Uncertainty principles compared for a Coulomb-plus-quadratic potential on the half-line

(a) A particle on the half-line x > 0, with ψ(0) = 0, has H = −d²/dx² + V with V = x² − 2/x (ħ²/2m = 1). E₀ is its lowest energy. Find which inequalities for the kinetic energy T bound E₀, and how well.
(b) As in (a), with V = x² − 4/x.

Bounds are rounded outwards (lower ones down, upper ones up). Gaps and percentages come from the rounded numbers as printed.

(a) Writing ψ = xf(x) makes f a radial function in 3 dimensions, with ∇²f = f″ + 2f′/x and weight x².

The radial field x^q has divergence (q + 2)x^(q − 1), so Cauchy–Schwarz gives 4T⟨x^(2q)⟩ ≥ (q + 2)²⟨x^(q − 1)⟩². The power means ⟨x^k⟩^(1/k) grow with k.

Hardy, q = −1. T ≥ (1/4)⟨1/x²⟩, so H ≥ U = x² − 2/x + 1/(4x²), and
  x²(U + 79/20) = x⁴ + 79x²/20 − 2x + 1/4 = (x² − 1/12)² + (144/35)(x − 35/144)² + x²/420 ≥ 0
gives E₀ ≥ −79/20 = −3.95.

Coulomb, q = 0. With s = 1/⟨1/x⟩, T ≥ 1/s², while ⟨x²⟩ ≥ s² and ⟨1/x⟩ = 1/s. So ⟨H⟩ ≥ F = s² − 2/s + 1/s², and
  s²(F + 1/3) = s⁴ + s²/3 − 2s + 1 = (s² − 1/2)² + (4/3)(s − 3/4)² ≥ 0
gives E₀ ≥ −1/3 > −0.334.

Heisenberg, q = 1. With s = √⟨x²⟩, T ≥ 9/(4s²). But ⟨1/x⟩ ≥ 1/s points the wrong way for −2/x, so the minimum of s² − 2/s + 9/(4s²), about 1.239, is not shown to be a bound. Numerically it lies above E₀.

Sharing T. A share α holds off the attraction, as αT − 2⟨1/x⟩ ≥ −1/α by q = 0, and the rest uses q = 1, with s = √⟨x²⟩ and T ≥ 9/(4s²). The best share is near 0.63. For α = 2/3 the rest is at least F = s² + 3/(4s²), and
  s²(F − 12/7) = s⁴ − 12s²/7 + 3/4 = (s² − 6/7)² + 3/196 ≥ 0
gives E₀ ≥ −3/2 + 12/7 = 3/14 > 0.214.

Upper bound. The mean energy of any trial state is at least E₀. The state f = e^(−a²x²/2) has ⟨xⁿ⁺²⟩/⟨xⁿ⟩ = (n + 3)/(2a²) and ⟨x⟩ = 2/(√π·a), and kinetic energy 3a²/2. So ⟨H⟩ = 3a²/2 + 3/(2a²) − 4a/√π, which has a minimum near a = 1.26, and a = 4/3 gives E₀ ≤ 8/3 + 27/32 − 16/(3√π) < 0.502.

A more flexible state does better. Take f = (1 + 5x/2)φ with φ = e^(−5x/2), so that f′/φ = −25x/4. Averaging over the normalized φ², ⟨xⁿ⁺¹⟩/⟨xⁿ⟩ = (n + 3)/5, so ⟨1/x⟩ = 5/2, ⟨x⟩ = 3/5, ⟨x²⟩ = 12/25, ⟨x³⟩ = 12/25 and ⟨x⁴⟩ = 72/125. Then
  norm = ⟨25x²/4 + 5x + 1⟩ = 3 + 3 + 1 = 7
  kinetic = ⟨625x²/16⟩ = 75/4
  potential = ⟨25x⁴/4 + 5x³ + x² − 25x/2 − 10 − 2/x⟩ = 18/5 + 12/5 + 12/25 − 15/2 − 10 − 5 = −801/50
and E₀ ≤ (75/4 − 801/50)/7 = 39/100 = 0.39.

So 0.214 ≤ E₀ ≤ 0.390, a gap of 7.0% of the kinetic energy (2.51). Numerically (uncertified) E₀ ≈ 0.3593. On the same scale the lower bounds −3.950, −0.334 and 0.214 miss it by 172%, 28% and 5.8%, and the upper bounds 0.502 and 0.390 by 5.7% and 1.2%.

(b) Hardy, q = −1. T ≥ (1/4)⟨1/x²⟩, so H ≥ U = x² − 4/x + 1/(4x²), and
  x²(U + 16) = x⁴ + 16x² − 4x + 1/4 = 16(x − 1/8)² + x⁴ ≥ 0
gives E₀ ≥ −16.

Coulomb, q = 0. With s = 1/⟨1/x⟩, T ≥ 1/s², while ⟨x²⟩ ≥ s² and ⟨1/x⟩ = 1/s. So ⟨H⟩ ≥ F = s² − 4/s + 1/s², and
  s²(F + 113/30) = s⁴ + 113s²/30 − 4s + 1 = (s² − 1/5)² + (25/6)(s − 12/25)² ≥ 0
gives E₀ ≥ −113/30 > −3.767.

Heisenberg, q = 1. With s = √⟨x²⟩, T ≥ 9/(4s²). But ⟨1/x⟩ ≥ 1/s points the wrong way for −4/x, so the minimum of s² − 4/s + 9/(4s²), about −0.8695, is not shown to be a bound. Numerically it lies above E₀.

Sharing T. A share α holds off the attraction, as αT − 4⟨1/x⟩ ≥ −4/α by q = 0, and the rest uses q = 1, with s = √⟨x²⟩ and T ≥ 9/(4s²). The best share is near 0.91. For α = 9/10 the rest is at least F = s² + 9/(40s²), and
  s²(F − 15/16) = s⁴ − 15s²/16 + 9/40 = (s² − 15/32)² + 27/5120 ≥ 0
gives E₀ ≥ −40/9 + 15/16 = −505/144 > −3.507.

Upper bound. The state f = e^(−ax) has ⟨xⁿ⁺¹⟩/⟨xⁿ⟩ = (n + 3)/(2a), and kinetic energy a². So ⟨H⟩ = a² + 3/a² − 4a, which has a minimum near a = 2.26, and a = 7/3 gives E₀ ≤ 49/9 + 27/49 − 28/3 = −1472/441 < −3.337.

A more flexible state does better. Take f = (1 + 4x/3)φ with φ = e^(−3x), so that f′/φ = −4x − 5/3. Averaging over the normalized φ², ⟨xⁿ⁺¹⟩/⟨xⁿ⟩ = (n + 3)/6, so ⟨1/x⟩ = 3, ⟨x⟩ = 1/2, ⟨x²⟩ = 1/3, ⟨x³⟩ = 5/18 and ⟨x⁴⟩ = 5/18. Then
  norm = ⟨16x²/9 + 8x/3 + 1⟩ = 16/27 + 4/3 + 1 = 79/27
  kinetic = ⟨16x² + 40x/3 + 25/9⟩ = 16/3 + 20/3 + 25/9 = 133/9
  potential = ⟨16x⁴/9 + 8x³/3 + x² − 64x/9 − 32/3 − 4/x⟩ = 40/81 + 20/27 + 1/3 − 32/9 − 32/3 − 12 = −1997/81
and E₀ ≤ (133/9 − 1997/81)/(79/27) = −800/237 < −3.375.

So −3.507 ≤ E₀ ≤ −3.375, a gap of 2.6% of the kinetic energy (5.00). Numerically (uncertified) E₀ ≈ −3.3816. On the same scale the lower bounds −16.000, −3.767 and −3.507 miss it by 252%, 7.7% and 2.5%, and the upper bounds −3.337 and −3.375 by 0.89% and 0.13%.